Three electrons in a harmonic trap with a barrier, in one dimension

Three electrons (ħ = m = 1) move in the continuum on the whole line, in the potential v(x) = 0.125x² + 5 exp(−(x − 0.5)²). They have the softened Coulomb repulsion w(r) = 2/√(r² + 0.0625). E is the lowest doublet, and E′ the lowest quartet.

Bounds, including those on orbital energies and Onsager's cost, are rounded outwards (lower ones down, upper ones up). Gaps come from the printed numbers.

Cutting the line at ±8 with Neumann conditions can only lower E, and v ≥ 8.000 outside. With one, two or three electrons out there, their repulsion dropped and the rest bounded as below, the energy is at least 2.915 + 8.000 = 10.915, 0.948 + 2 × 8.000 = 16.948 or 3 × 8.000 = 24.000. So a lower bound for |x| < 8 holds on the whole line, up to 10.915.

Inside the cuts, orbitals 1 to 5 have energies of at least 0.948, 1.516, 1.946, 2.655, 2.892. Dropping w gives E ≥ 2 × 0.948 + 1.516 = 3.412.

Onsager: w is positive definite, so the three electrons with countercharges 0.4, 0.5 and 0.5 at −3.25, −1.5 and 2.75 have energy ≥ 0, self-terms included. In place of their repulsion, v gains 0.4w(|x + 3.25|) + 0.5w(|x + 1.5|) + 0.5w(|x − 2.75|), at a cost of ½(3 + 0.4² + 0.5² + 0.5²)w(0) + 0.2w(1.75) + 0.25w(4.25) + 0.2w(6) ≤ 15.051. The new levels inside the cuts give E ≥ 2 × 3.634 + 3.778 − 15.051 = −4.005, worse than dropping w.

A preliminary trial state gives E ≤ 6.46. Bazley's inequality w ≥ P[P(w + c)⁻¹P]⁻¹P − c holds for any projection P and shift c > 0. If P keeps the orbital products with energy under the cutoff 6.46 + 3c, all others stay at or above 6.46, and a finite matrix gives the bound. Projected singly, the pairs in the orbitals (1,1,2), even or odd under exchange, would trade means for harmonic means:
pair | number | ⟨w⟩ | 1/⟨1/(w + 0.2)⟩ − 0.2
(1,1) even | 1 | 3.516 | 2.436
(1,2) odd | 1.5 | 0.460 − 0.0001 ≈ 0.460 | 0.445
(1,2) even | 0.5 | 0.460 + 0.0001 ≈ 0.460 | 0.445
First order is about 3.412 + 3.516 + 1.5 × 0.460 + 0.5 × 0.460 ≈ 7.848. The cutoff 7.06 keeps 47 doublets and gives 6.442. The best trial state's main configurations in the first eight orbitals have these uncertified weights.
orbitals | energy | in that matrix's lowest state | in the best trial state
(1,1,2) | 2 × 0.948 + 1.516 = 3.412 | 0.4648 | 0.4328
(1,2,5) | 0.948 + 1.516 + 2.892 = 5.356 | 0.2122 | 0.2268
(1,2,3) | 0.948 + 1.516 + 1.946 = 4.410 | 0.1700 | 0.1762
(2,3,3) | 1.516 + 2 × 1.946 = 5.408 | 0.1405 | 0.1497
(1,1,4) | 2 × 0.948 + 2.655 = 4.551 | 0.0055 | 0.0052
(1,4,5) | 0.948 + 2.655 + 2.892 = 6.495 | 0.0020 | 0.0024
(3,3,4) | 2 × 1.946 + 2.655 = 6.547 | 0.0018 | 0.0020
all others | – | 0.0032 | 0.0049

Rayleigh–Ritz with walls at ±8 gives upper bounds, and gaps are relative to w's effect, 3.04.
c | cutoff | Neumann states | lower | upper | gap | time
0.2 | 7.06 | 47 | 6.442 | 6.460 | 0.59% | 30 ms
0.7 | 8.56 | 117 | 6.4459 | 6.4555 | 0.32% | 40 ms
1.5 | 10.96 | 310 | 6.4484 | 6.4541 | 0.19% | 70 ms
3 | 15.46 | 1103 | 6.4504 | 6.4531 | 0.089% | 0.60 s
So 6.4504 ≤ E ≤ 6.4531. The trial state has ⟨Σw⟩ ≈ 2.09 and largest natural occupations 1.493, 1.000, 0.473, 0.033.

The same method encloses the other state.
state | bound without w (inside the cuts) | main orbitals and weight | lower | upper | minus E
lowest quartet | 4.410 | (1,2,3), 85% | 6.52122 | 6.52203 | [0.06812, 0.07163]

Other repulsions give:
w | E | E′ − E
0.2/√(r² + 0.0625) | [3.8405, 3.8431] | [0.80105, 0.80394]
0.5/√(r² + 0.0625) | [4.4205, 4.4289] | [0.5533, 0.5629]
1/√(r² + 0.0625) | [5.228, 5.247] | [0.2741, 0.2953]
3/√(r² + 0.0625) | [7.41685, 7.41737] | [0.01853, 0.02035]